A wire network of four cells at flux 2/5 per square

· 1 2 ·
3 2 2 4

Equal digits mark the unit squares of one cell, and thin wires follow the cells' outlines. With f = 2/5 flux quanta per square, bound the lowest eigenvalue λ of (−i d/ds − a)², where a is the vector potential along a wire and junctions are Kirchhoff. In a superconductor, λ sets the Little–Parks shift of Tc.

Bounds are rounded outwards (lower ones down, upper ones up). Percentages come from the printed bounds.

From the picture's lower left corner, the junctions are at A(2, 2), B(1, 1), C(3, 1), D(1, 0), E(3, 0). A ring of length P whose flux is δ from an integer costs at least (2πδ/P)². Share out each wire's kinetic energy among rings:

cells enclosed | wires | P | flux | level | share | share×level ≥
1 | AB AB′ | 4 | 2/5 | π²/25 | 1/4 | 0.0986
3 | BD BD′ | 4 | 2/5 | π²/25 | 1/4 | 0.0986
4 | CE CE′ | 4 | 2/5 | π²/25 | 1/4 | 0.0986
1, 2 | AB′ AC BD CE DE | 8 | 8/5 | π²/100 | 1/2 | 0.0493
2, 3 | AB AC BD′ CE DE | 10 | 8/5 | 4π²/625 | 1/4 | 0.0157
2, 4 | AB AC BD CE′ DE | 10 | 8/5 | 4π²/625 | 1/4 | 0.0157

No wire's shares may exceed 1 in all, and each wire collects share×level from every ring through it. The phase θ is for later.

wire | cells beside it | ℓ | θ = 2πf∫x dy | share used | cost per probability
AB | 1, 2 | 2 | −8π/5 | 3/4 | 0.0986 + 0.0157 + 0.0157 = 0.1300
AB′ | 1 | 2 | −4π/5 | 3/4 | 0.0986 + 0.0493 = 0.1479
AC | 2 | 2 | −12π/5 | 1 | 0.0493 + 0.0157 + 0.0157 = 0.0807
BD | 2, 3 | 1 | −4π/5 | 1 | 0.0986 + 0.0493 + 0.0157 = 0.1636
BD′ | 3 | 3 | 0 | 1/2 | 0.0986 + 0.0157 = 0.1143
CE | 2, 4 | 1 | −12π/5 | 1 | 0.0986 + 0.0493 + 0.0157 = 0.1636
CE′ | 4 | 3 | −16π/5 | 1/2 | 0.0986 + 0.0157 = 0.1143
DE | 2 | 2 | 0 | 1 | 0.0493 + 0.0157 + 0.0157 = 0.0807

The cheapest wire bounds the whole, so λ ≥ 0.0807, set by AC and DE. From above, London's trial state has constant modulus. If its phase winds (0, 2, 0, 0) times around the cells, its loop currents 2πj obey Kirchhoff's equations, with lengths as resistances and winding − flux as the source:

4j₁ − 2j₂ = −2/5
−2j₁ + 8j₂ − j₃ − j₄ = 2 − 6/5
−j₂ + 4j₃ = −2/5
−j₂ + 4j₄ = −2/5

Thus j = (−9, 8, −11, −11)/130, and Σj×(right side) = 47/325. Times 4π², over the total length 16, this gives λ ≤ 0.3569. The windings (1, 1, 0, 0) give the next-lowest value, 0.4233.

Solving on each wire gives an exact count. The levels below k² number Σ⌊kℓ/π⌋ plus the negative pivots of the Hermitian matrix with diagonal Σ cot kℓ and off-diagonals −Σexp(iθ)/sin kℓ.

Here every kℓ is below π, so only the pivots count.

k | pivots, A to E | count
0.5572 | 1.47, 2.16, 1.03, 1.21, 0.0017 | 0
0.5573 | 1.47, 2.16, 1.03, 1.21, −0.00023 | 1

The count gives 0.31047 ≤ λ ≤ 0.31059. The rings reach 26% of that upper bound, and London's exceeds it by 15%.

The three methods at this and other fields:

flux f | rings' bound, best shares | λ | London's bound | windings
1/12 | 0.0351 | 0.0543 to 0.0544 | 0.0551 | (0, 0, 0, 0)
1/6 | 0.0474 | 0.0915 to 0.0916 | 0.0936 | (0, 1, 0, 0)
1/4 | 0.0593 | 0.112 to 0.113 | 0.116 | (0, 1, 0, 0)
1/3 | 0.0609 | 0.228 to 0.229 | 0.248 | (0, 1, 0, 0)
2/5 | 0.0865 | 0.31047 to 0.31059 | 0.357 | (0, 2, 0, 0)
5/12 | 0.0651 | 0.318 to 0.319 | 0.364 | (0, 2, 0, 0)
1/2 | 0.135 | 0.353 to 0.354 | 0.463 | (0, 2, 0, 0)